Checking a proposed bound for the Majorana–Hubbard model on two fused pentagons

The γᵢ are Hermitian, with γᵢγⱼ + γⱼγᵢ = 2δᵢⱼ, and act on 16 states, of both fermion parities. A string is a Hermitian product such as iγ₁γ₂, and squares to 1. A bound on the lowest eigenvalue E₀ is claimed by adding the numbered lines. Is the proof sound, and is the claim true?
  (a) H = 3iγ₁γ₂ − iγ₁γ₅ − iγ₁γ₈ − iγ₂γ₃ − iγ₃γ₄ + iγ₄γ₅ + 3iγ₅γ₆ − iγ₆γ₇ − iγ₇γ₈ − 2γ₁γ₂γ₃γ₅
    (1) −iγ₁γ₅ − iγ₂γ₃ − 2γ₁γ₂γ₃γ₅ ≥ −2, as the strings commute, and their product keeps the three terms from all being negative
    (2) 3iγ₁γ₂ − iγ₁γ₈ ≥ −3, as when one string is ±1 the rest have mean 0
    (3) −iγ₃γ₄ ≥ −1
    (4) iγ₄γ₅ + 3iγ₅γ₆ ≥ −√10, as these anticommute
    (5) −iγ₆γ₇ − iγ₇γ₈ ≥ −1, as when one string is ±1 the rest have mean 0
    Claim: E₀ ≥ −7 − √10
  (b) H = iγ₁γ₂ − 2iγ₁γ₅ + iγ₁γ₈ − 2iγ₂γ₃ − 2iγ₃γ₄ + iγ₄γ₅ + iγ₅γ₆ − 2iγ₆γ₇ − 2iγ₇γ₈ − 2γ₃γ₄γ₅γ₆
    (1) iγ₁γ₂ + iγ₁γ₈ ≥ −√2, as these anticommute
    (2) −2iγ₂γ₃ − 2iγ₃γ₄ ≥ −2√2, as these anticommute
    (3) −2iγ₁γ₅ − 2γ₃γ₄γ₅γ₆ ≥ −2√2, as these anticommute
    (4) iγ₄γ₅ + iγ₅γ₆ ≥ −√2, as these anticommute
    (5) −2iγ₆γ₇ − 2iγ₇γ₈ ≥ −2√2, as these anticommute
    Claim: E₀ ≥ −8√2

Proved bounds are rounded outwards (lower ones down, upper ones up). Percentages come from the rounded numbers as printed.

(a) Line by line:
(1) (−iγ₁γ₅)(−iγ₂γ₃) = −γ₁γ₂γ₃γ₅, so when the first two terms are negative the third is positive. The cheapest term to give up leaves −2.
(2) (3iγ₁γ₂ − iγ₁γ₈)² = 10, so the minimum is −√10, not −3. It is reached where no one string is ±1.
(3) (−iγ₃γ₄)² = 1, so the minimum is −1.
(4) (iγ₄γ₅ + 3iγ₅γ₆)² = 10, so the minimum is −√10.
(5) (−iγ₆γ₇ − iγ₇γ₈)² = 2, so the minimum is −√2, not −1. It is reached where no one string is ±1.
The left sides add up to H. With lines (2) and (5) corrected, the argument proves only E₀ ≥ −2 − √10 − 1 − √10 − √2 = −3 − √2 − 2√10 ≥ −10.7388, against the claimed −7 − √10 ≈ −10.1623.

For an upper bound, start from the state with iγ₁γ₂ = iγ₅γ₆ = −1, iγ₃γ₄ = iγ₇γ₈ = 1. With c = cos θ and s = sin θ, U = exp(iθG/2) has U†PU = cP + i·sPG if P anticommutes with G. Apply U in turn for
  G = γ₁γ₂γ₃γ₆, c₁ = 15/17, s₁ = −8/17
  G = iγ₆γ₈, c₂ = 24/25, s₂ = 7/25
  G = iγ₃γ₅, c₃ = 24/25, s₃ = 7/25
Only products of the fixed strings have nonzero means in the starting state, so ⟨iγ₁γ₂⟩ = −1, ⟨iγ₁γ₅⟩ = ⟨iγ₁γ₈⟩ = ⟨iγ₂γ₃⟩ = 0, ⟨iγ₃γ₄⟩ = c₁c₃ = 72/85, ⟨iγ₄γ₅⟩ = −c₁s₃ = −21/85, ⟨iγ₅γ₆⟩ = −c₁c₂c₃ = −1728/2125, ⟨iγ₆γ₇⟩ = s₂ = 7/25, ⟨iγ₇γ₈⟩ = c₂ = 24/25, ⟨γ₁γ₂γ₃γ₅⟩ = −s₁ = 8/17. This gives ⟨H⟩ = 3·(−1) − 72/85 − 21/85 + 3·(−1728/2125) − 7/25 − 24/25 − 2·(8/17) ≤ −8.7148. That does not contradict the claim.

On any set of mutually anticommuting strings P, Σ⟨P⟩² ≤ 1, because the operator Σ⟨P⟩P has the mean Σ⟨P⟩² and squares to that same number. These inequalities can be added with weights. The weighted sets
  2 × {iγ₁γ₂, iγ₂γ₃}
  1 × {iγ₂γ₃, iγ₃γ₄}
  1 × {iγ₃γ₄, iγ₄γ₅, γ₁γ₂γ₃γ₅}
  5 × {iγ₄γ₅, iγ₅γ₆, γ₁γ₂γ₃γ₅}
  1 × {iγ₅γ₆, iγ₆γ₇}
  4 × {iγ₁γ₂, iγ₁γ₅, iγ₁γ₈}
  2 × {iγ₆γ₇, iγ₇γ₈}
add up to 6⟨iγ₁γ₂⟩² + 4⟨iγ₁γ₅⟩² + 4⟨iγ₁γ₈⟩² + 3⟨iγ₂γ₃⟩² + 2⟨iγ₃γ₄⟩² + 6⟨iγ₄γ₅⟩² + 6⟨iγ₅γ₆⟩² + 3⟨iγ₆γ₇⟩² + 2⟨iγ₇γ₈⟩² + 6⟨γ₁γ₂γ₃γ₅⟩² ≤ 16. By Cauchy–Schwarz, with each squared coupling divided by its coefficient in that sum,
  ⟨H⟩² ≤ 16·(9/6 + 1/4 + 1/4 + 1/3 + 1/2 + 1/6 + 9/6 + 1/3 + 1/2 + 4/6) = 96,
so E₀ ≥ −4√6 ≥ −9.7980. The claim is true, though its proof was not sound.

Hence −9.7980 ≤ E₀ ≤ −8.7148, a gap of 12% of the trial energy's depth below the spectrum's mean (at 0). Numerically (uncertified) E₀ ≈ −8.9284, so the lower bound has 80% of the slack.

(b) Line by line:
(1) (iγ₁γ₂ + iγ₁γ₈)² = 2, so the minimum is −√2.
(2) (−2iγ₂γ₃ − 2iγ₃γ₄)² = 8, so the minimum is −2√2.
(3) (−2iγ₁γ₅ − 2γ₃γ₄γ₅γ₆)² = 8, so the minimum is −2√2.
(4) (iγ₄γ₅ + iγ₅γ₆)² = 2, so the minimum is −√2.
(5) (−2iγ₆γ₇ − 2iγ₇γ₈)² = 8, so the minimum is −2√2.
The left sides add up to H. So the proof is sound, and E₀ ≥ −8√2 ≥ −11.3138.

For an upper bound, start from the state with iγ₁γ₂ = iγ₅γ₆ = −1, iγ₃γ₄ = iγ₇γ₈ = 1. Apply U in turn for
  G = iγ₂γ₅, c₁ = 15/17, s₁ = −8/17
  G = iγ₆γ₈, c₂ = 12/13, s₂ = 5/13
  G = iγ₂γ₄, c₃ = 12/13, s₃ = 5/13
  G = iγ₃γ₅, c₄ = 40/41, s₄ = 9/41
Then ⟨iγ₁γ₂⟩ = −c₁c₃ = −180/221, ⟨iγ₁γ₅⟩ = −s₁c₄ = 320/697, ⟨iγ₁γ₈⟩ = 0, ⟨iγ₂γ₃⟩ = s₃c₄ = 200/533, ⟨iγ₃γ₄⟩ = c₃c₄ = 480/533, ⟨iγ₄γ₅⟩ = −c₃s₄ = −108/533, ⟨iγ₅γ₆⟩ = −c₁c₂c₄ = −7200/9061, ⟨iγ₆γ₇⟩ = s₂ = 5/13, ⟨iγ₇γ₈⟩ = c₂ = 12/13, ⟨γ₃γ₄γ₅γ₆⟩ = c₁c₂c₃ = 2160/2873. This gives ⟨H⟩ = −180/221 − 2·(320/697) − 2·(200/533) − 2·(480/533) − 108/533 − 7200/9061 − 2·(5/13) − 2·(12/13) − 2·(2160/2873) ≤ −9.4005.

Hence −11.3138 ≤ E₀ ≤ −9.4005, a gap of 20% of the trial energy's depth below the spectrum's mean (at 0). Numerically E₀ ≈ −9.8262, so the lower bound has 78% of the slack.